Cutting planes from counting electrons and coupling spins: the valence electrons of CoH₃⁻ with its Co–H2, Co–H3 and Co–H4 bonds stretched to 2.00 Å

CoH₃⁻, trigonal planar at the metal, with its Co–H2, Co–H3 and Co–H4 bonds stretched from 1.55 to 2.00 Å. It lies in the xz plane. We keep 13 electrons in 9 localized ROHF/def2-SVP orbitals of the doublet, and freeze the other 18. Filled in the mean field: 1 = d(Co), 2 = dxy(Co), 3 = dyz(Co), 4 = σ(Co–H3), 5 = σ(Co–H4), 6 = σ(Co–H2). Half filled: 7 = d′(Co). Empty: 8 = s(Co) − s(H2) − s(H3) − s(H4), 9 = dxz(Co).

H = Σ h_pq E_pq + ½ Σ (pq|rs)(E_pq E_rs − δ_qr E_ps), where E_pq = a_p†a_q + b_p†b_q, and a and b annihilate up and down electrons. Our bounds are for this finite model, defined by these rounded integrals, with h_pq = h_qp, (pq|rs) = (qp|rs) = (rs|pq) and all others zero. Repulsion integrals under 12 were replaced by their mean field. All energies are in millihartree.
h11 = −7574, h22 = −7525, h33 = −7526, h44 = −3410, h55 = −3410, h66 = −3349, h77 = −7492, h88 = −3397, h99 = −7299, h14 = 14, h15 = 14, h16 = 62, h45 = −21, h46 = −63, h47 = −137, h48 = −267, h49 = 485, h56 = −63, h57 = −137, h58 = −267, h59 = −485, h67 = −134, h68 = −266, h78 = −318
(11|11) = 978, (11|22) = 897, (11|33) = 897, (11|44) = 297, (11|55) = 297, (11|66) = 289, (11|77) = 882, (11|88) = 333, (11|99) = 897, (22|22) = 967, (22|33) = 892, (22|44) = 294, (22|55) = 294, (22|66) = 280, (22|77) = 912, (22|88) = 334, (22|99) = 861, (33|33) = 967, (33|44) = 290, (33|55) = 290, (33|66) = 289, (33|77) = 912, (33|88) = 334, (33|99) = 861, (44|44) = 489, (44|55) = 175, (44|66) = 172, (44|77) = 289, (44|88) = 275, (44|99) = 298, (55|55) = 489, (55|66) = 172, (55|77) = 289, (55|88) = 275, (55|99) = 298, (66|66) = 487, (66|77) = 282, (66|88) = 274, (66|99) = 287, (77|77) = 963, (77|88) = 334, (77|99) = 846, (88|88) = 287, (88|99) = 331, (99|99) = 899
(12|12) = 38, (13|13) = 38, (17|17) = 42, (19|19) = 20, (23|23) = 37, (27|27) = 27, (29|29) = 36, (37|37) = 27, (39|39) = 36, (48|48) = 48, (49|49) = 14, (58|58) = 48, (59|59) = 14, (68|68) = 49, (79|79) = 39
(11|16) = −20, (11|47) = 20, (11|48) = 37, (11|49) = −71, (11|57) = 20, (11|58) = 37, (11|59) = 71, (11|67) = 20, (11|68) = 36, (11|78) = 52, (22|16) = −19, (22|17) = −19, (22|46) = 12, (22|47) = 19, (22|48) = 38, (22|49) = −67, (22|56) = 12, (22|57) = 19, (22|58) = 38, (22|59) = 67, (22|67) = 19, (22|68) = 39, (22|78) = 53, (33|16) = −15, (33|17) = 19, (33|47) = 20, (33|48) = 39, (33|49) = −68, (33|57) = 20, (33|58) = 39, (33|59) = 68, (33|67) = 18, (33|68) = 37, (33|78) = 54, (44|48) = −83, (44|49) = 19, (44|58) = 21, (44|59) = 13, (44|68) = 22, (44|89) = −22, (55|48) = 21, (55|49) = −13, (55|58) = −83, (55|59) = −19, (55|68) = 22, (55|89) = 22, (66|16) = 16, (66|48) = 21, (66|58) = 21, (66|68) = −84, (77|16) = −17, (77|46) = 12, (77|47) = 20, (77|48) = 39, (77|49) = −66, (77|56) = 12, (77|57) = 20, (77|58) = 39, (77|59) = 66, (77|67) = 20, (77|68) = 38, (77|78) = 57, (99|16) = −17, (99|47) = 19, (99|48) = 33, (99|49) = −70, (99|57) = 19, (99|58) = 33, (99|59) = 70, (99|67) = 19, (99|68) = 36, (99|78) = 49
(12|39) = −16, (13|29) = 16, (23|79) = 18, (48|49) = −17, (58|59) = 17

How far can a lower bound on the energy E of the lowest doublet be raised by linear inequalities that can be derived by hand, with no new matrix conditions? The variational 2-RDM (two-electron reduced density matrix) lower bound, or bootstrap, is a semidefinite program. Its unknowns are the one- and two-body moments (expectation values), and it minimizes ⟨H⟩ under conditions that the true state meets. The moments that it finds, the minimizer, need not be those of any state. They can be taken real, and averaged over spin rotations and the changes of orbitals' signs that leave H unchanged. For an open shell, averaging over rotations makes the program smaller but the bound weaker. We start with the sum rules ⟨N⟩ = 13, ⟨E_pq N⟩ = 13⟨E_pq⟩ and ⟨S²⟩ = ¾, and with ⟨O†O⟩ ≥ 0 for every O that removes two electrons (the P condition), adds two (Q) or moves one (G). At each step we try several further conditions, and keep the cheapest that gains at least two thirds as much as the best.

For orbital 1, say, n1 = E11, m1 = 2 − n1, q1 = n1 − 1, S1 is its spin, and z1, s1 and d1 project on zero, single and double occupation. A configuration lists the number of electrons in each orbital. The upper bound comes from a trial state, here the lowest doublet eigenvector, at −38617.507. Its main configurations, with their weights rounded down, are 222222100 88.2%, 220222102 3.2%, 202222102 3.1%, 211222201 2.5%, 022222102 0.60%, 120222202 0.54%. Numbers are computed in floating point unless they are called proved. Proved bounds are rounded outwards. Unproved energies and gains can be off by 1 in their last digit, as we round them so that they add up. Working uses the printed numbers, an expectation value given without working uses the unrounded moments, and a 0 may be a small number rounded.

Step 1. P, Q and G give −38649.015, which leaves a gap of 31.508. We show a few of the moments, rounded, in units of 10⁻³. We mostly pick ones that differ a lot from the trial state's, or that a test below depends on.
moment | meaning | trial state | minimizer
d8 | orbital 8 doubly occupied | 8 | 27
m1 | holes in d(Co) | 23 | 486
n9 | electrons in dxz(Co) | 193 | 1076
m2q7 | holes in dxy(Co) times excess electrons in d′(Co) | 36 | 395
m3q7 | holes in dyz(Co) times excess electrons in d′(Co) | 37 | 410
S7·S8 | spin correlation of d′(Co) and orbital 8 | 0 | −45
E12E93 | electrons from dxy(Co) to d(Co) and from dyz(Co) to dxz(Co) | 0 | 153
Against the trial state, the minimizer changes the terms of H that move no electrons by +37.59. Among the others, it saves most on moving two electrons from dxy(Co) and dyz(Co) to d(Co) and dxz(Co) (−9.78), then two electrons from d(Co) and dyz(Co) to dxy(Co) and dxz(Co) (−8.81), then an electron from d(Co) to σ(Co–H2) (−8.73).

To find the numbered tests, we scan thousands of simple inequalities at the minimizer, and pick a few that it breaks, favouring short ones with a large estimated gain.

(1) X = m2 + m3 − q7, or 5 less the electrons in dxy(Co), dyz(Co) and d′(Co), takes integer values, so X² ≥ X.
⟨X⟩ = ⟨m2 + m3 − q7⟩ = 455 + 470 − 413 = 512
⟨X²⟩ = ⟨1 + m2 + m3 + 2 z2 + 2 z3 − s7 + 2 m2m3 − 2 m2q7 − 2 m3q7⟩ = 1000 + 455 + 470 + 2(25) + 2(25) − 502 + 2(217) − 2(395) − 2(410) = 347
⟨½X(X − 1)⟩ = ½(347) − ½(512) = −82.5, which is impossible. The trial state gives 65. Mixing in 82.5/147.5 ≈ 56% of the trial state would repair it, so alone it can close at most that much of the gap.

(2) An odd number of electrons in d′(Co) leaves a net spin. With Y = q7 and T = S7 + 2 S8, Y + 2Tz is odd, so its square is at least 1, and averaging over rotations gives 3Y² + 4T² ≥ 3.
⟨Y²⟩ = ⟨1 − s7⟩ = 1000 − 502 = 498
⟨T²⟩ = ⟨¾ s7 + 3 s8 + 4 S7·S8⟩ = ¾(502) + 3(16) + 4(−45) = 244.5
⟨3Y² + 4T² − 3⟩ = 3(498) + 4(244.5) − 3000 = −528, which is impossible. The trial state gives 26.5.

(3) The spin of orbital 8 can't pair fully with d(Co) and d′(Co) at once. They have spin j ≤ 1, and its product with a spin ½ is at least −(j + 1)/2. So S8·(S1 + S7) ≥ −s8.
⟨s8 + S1·S8 + S7·S8⟩ = 16 + (−22) + (−45) = −51, which is impossible. The trial state gives 2.2.

A condition's cost is its number of Lagrange multipliers: one for an equation or inequality, and r(r + 1)/2 for each spin block with r rows, which makes 10044 for P, Q and G. Its gain is the rise in the bound when we add it and solve again.
condition | cost | gain
(1) alone | 1 | 0.692
(2) alone | 1 | 0.981
(3) alone | 1 | 1.175
(2) for every choice of orbitals | 72 | 1.310
(1) for every choice of orbitals | 84 | 0.692
(3) for every choice of orbitals | 252 | 2.838
We keep (3) for every choice of orbitals, and the gap falls to 28.670.

Step 2.
moment | meaning | trial state | minimizer
n9 | electrons in dxz(Co) | 193 | 1115
s7 | d′(Co) singly occupied | 964 | 448
m1n9 | holes in d(Co) times electrons in dxz(Co) | 46 | 894
S2·S6 | spin correlation of dxy(Co) and σ(Co–H2) | 0 | −24
E21E93 | electrons from d(Co) to dxy(Co) and from dyz(Co) to dxz(Co) | −8 | 312

(4) While σ(Co–H2) holds one electron, the other orbitals have spin 0 or 1, to make ½ in all. Then S6·S = ½(S² + S6² − (S − S6)²) is ¾ or −¼. So S6·S ≥ −¼ s6.
⟨S6·S⟩ = ⟨¾ s6 + S1·S6 + S2·S6 + S3·S6 + S4·S6 + S5·S6 + S6·S7 + S6·S8 + S6·S9⟩ = ¾(41) + (−17) + (−24) + (−15) + 0 + 0 + (−17) + 2 + (−10) ≈ −50
⟨¼ s6 + S6·S⟩ = ¼(41) + (−50) ≈ −40, which is impossible. The trial state gives 0.3.

(5) Let T = S4 + S6, the spin of σ(Co–H3) and σ(Co–H2), and R = S − T. They must couple to spin ½, so T·S = ½(S² + T² − R²) is 0 if T² = 0, and otherwise has these ranges: T² = ¾, −¼ to ¾; T² = 2, −½ to 1. So T² + 3 T·S ≥ 0.
⟨T²⟩ = ⟨¾ s4 + ¾ s6 + 2 S4·S6⟩ = ¾(29) + ¾(41) + 2(0) = 52.5
⟨T·R⟩ = ⟨S1·S4 + S2·S4 + S3·S4 + S4·S5 + S4·S7 + S4·S8 + S4·S9 + S1·S6 + S2·S6 + S3·S6 + S5·S6 + S6·S7 + S6·S8 + S6·S9⟩ = −14 + (−14) + (−14) + (−1) + (−14) + (−1) + (−14) + (−17) + (−24) + (−15) + 0 + (−17) + 2 + (−10) = −153
With T·S = T² + T·R, ⟨T² + 3 T·S⟩ = ⟨4 T² + 3 T·R⟩ = 4(52.5) + 3(−153) = −249, which is impossible. The trial state gives 1.5.

(6) X = n9 − m1, the electrons in d(Co) and dxz(Co) less 2, takes integer values, so X² ≥ X.
⟨X⟩ = ⟨n9 − m1⟩ = 1115 − 495 = 620
⟨X²⟩ = ⟨m1 + n9 + 2 z1 + 2 d9 − 2 m1n9⟩ = 495 + 1115 + 2(30) + 2(304) − 2(894) = 490
⟨½X(X − 1)⟩ = ½(490) − ½(620) = −65, which is impossible. The trial state gives 66. So alone it can close at most 65/131 ≈ 50% of the gap.

condition | cost | gain
(4) alone | 1 | 0.999
(5) alone | 1 | 2.328
(6) alone | 1 | 0.551
(2) alone | 1 | 0.000
(4) for every choice of orbitals | 9 | 4.217
(5) for every choice of orbitals | 36 | 4.198
(6) for every choice of orbitals | 36 | 0.551
(2) for every choice of orbitals | 72 | 0.000
The last addition has cut the gain of (2) from 0.981 to 0.000. We keep (4) for every choice of orbitals, and the gap falls to 24.453.

Step 3.
moment | meaning | trial state | minimizer
n9 | electrons in dxz(Co) | 193 | 1044
s7 | d′(Co) singly occupied | 964 | 428
m1n9 | holes in d(Co) times electrons in dxz(Co) | 46 | 871
m6n9 | holes in σ(Co–H2) times electrons in dxz(Co) | 2 | 60
E21E93 | electrons from d(Co) to dxy(Co) and from dyz(Co) to dxz(Co) | −8 | 341

(7) X = n9 − m1 − m6, the electrons in d(Co), σ(Co–H2) and dxz(Co) less 4, takes integer values, so X² ≥ X.
⟨X⟩ = ⟨n9 − m1 − m6⟩ = 1044 − 473 − 36 = 535
⟨X²⟩ = ⟨m1 + m6 + n9 + 2 z1 + 2 z6 + 2 d9 + 2 m1m6 − 2 m1n9 − 2 m6n9⟩ = 473 + 36 + 1044 + 2(38) + 2(5) + 2(276) + 2(7) − 2(871) − 2(60) = 343
⟨½X(X − 1)⟩ = ½(343) − ½(535) = −96, which is impossible. The trial state gives 72. So alone it can close at most 96/168 ≈ 57% of the gap.

condition | cost | gain
(7) alone | 1 | 0.812
(5) alone | 1 | 0.000
(5) for every choice of orbitals | 36 | 0.007
(7) for every choice of orbitals | 84 | 1.082
We keep (7) alone, and the gap falls to 23.641.

Step 4. The unit is now 10⁻⁴.
moment | meaning | trial state | minimizer
n9 | electrons in dxz(Co) | 1933 | 9881
s7 | d′(Co) singly occupied | 9635 | 4631
m4n8 | holes in σ(Co–H3) times electrons in orbital 8 | 122 | 267
m6n8 | holes in σ(Co–H2) times electrons in orbital 8 | 105 | 276
E97² | a pair from d′(Co) to dxz(Co) | 0 | −2631
Against the trial state, the minimizer changes the terms of H that move no electrons by +40.72. Among the others, it saves most on moving a pair from d′(Co) to dxz(Co) (−10.26), then two electrons from d(Co) and dyz(Co) to dxy(Co) and dxz(Co) (−8.96), then two electrons from dxy(Co) and dyz(Co) to d(Co) and dxz(Co) (−8.83).

(8) X = m4 + m5 + m6 − n8, or 6 less the electrons in σ(Co–H3), σ(Co–H4), σ(Co–H2) and orbital 8, takes integer values, so X² ≥ X.
⟨X⟩ = ⟨m4 + m5 + m6 − n8⟩ = 209 + 209 + 364 − 333 = 449
⟨X²⟩ = ⟨m4 + m5 + m6 + n8 + 2 z4 + 2 z5 + 2 z6 + 2 d8 + 2 m4m5 + 2 m4m6 − 2 m4n8 + 2 m5m6 − 2 m5n8 − 2 m6n8⟩ = 209 + 209 + 364 + 333 + 2(61) + 2(61) + 2(55) + 2(147) + 2(26) + 2(43) − 2(267) + 2(43) − 2(267) − 2(276) = 367
⟨½X(X − 1)⟩ = ½(367) − ½(449) = −41, which is impossible. The trial state gives 3.3.

condition | cost | gain
(8) alone | 1 | 0.254
(5) alone | 1 | 0.000
(5) for every choice of orbitals | 36 | 0.006
We keep (8) alone, and the gap falls to 23.387.

One more scan finds no promising inequality that differs much from the earlier tests, so we stop.

Erdahl's T1 condition is ⟨O†O + OO†⟩ ≥ 0 for any sum O of products of three annihilators. The three-body terms cancel. T2 is like T1, but for products of a creator followed by two annihilators. T2′ extends T2 by letting each of its two squares add its own single annihilators, on any of the same orbitals, to O.
These four additions cost 263, and close 26% of the gap. Leaving out each addition in turn would lose 0.175, 3.880, 0.887 and 0.254. For comparison, P, Q and G would leave 30.423 with all of T1 at a cost of 32490, or 4.933 with all of T2′ at a cost of 332028. On top of all of T2′, our inequalities would still gain 1.613, so it doesn't imply them all.

For the member of the multiplet with Sz = S, which S₊ annihilates, instead of the average over rotations, P, Q and G alone would cost 29151 and leave an energy gap of 18.649.

For the conditions that we kept, the Lagrange multipliers write H as a constant plus terms with nonnegative expectation values (a sum-of-squares certificate, too long to print). Rounding them and the trial state, checking in exact arithmetic and rounding the result outwards proves −38640.894 ≤ E ≤ −38617.506.
Evaluating the certificate in the trial state shows where the remaining gap is, rounded so as to add up: 0.066 in P, 14.587 in Q, 7.634 in G, 0.083 in (3) for every choice of orbitals, 0.075 in (4) for every choice of orbitals, 0.905 in (7) and 0.037 in (8).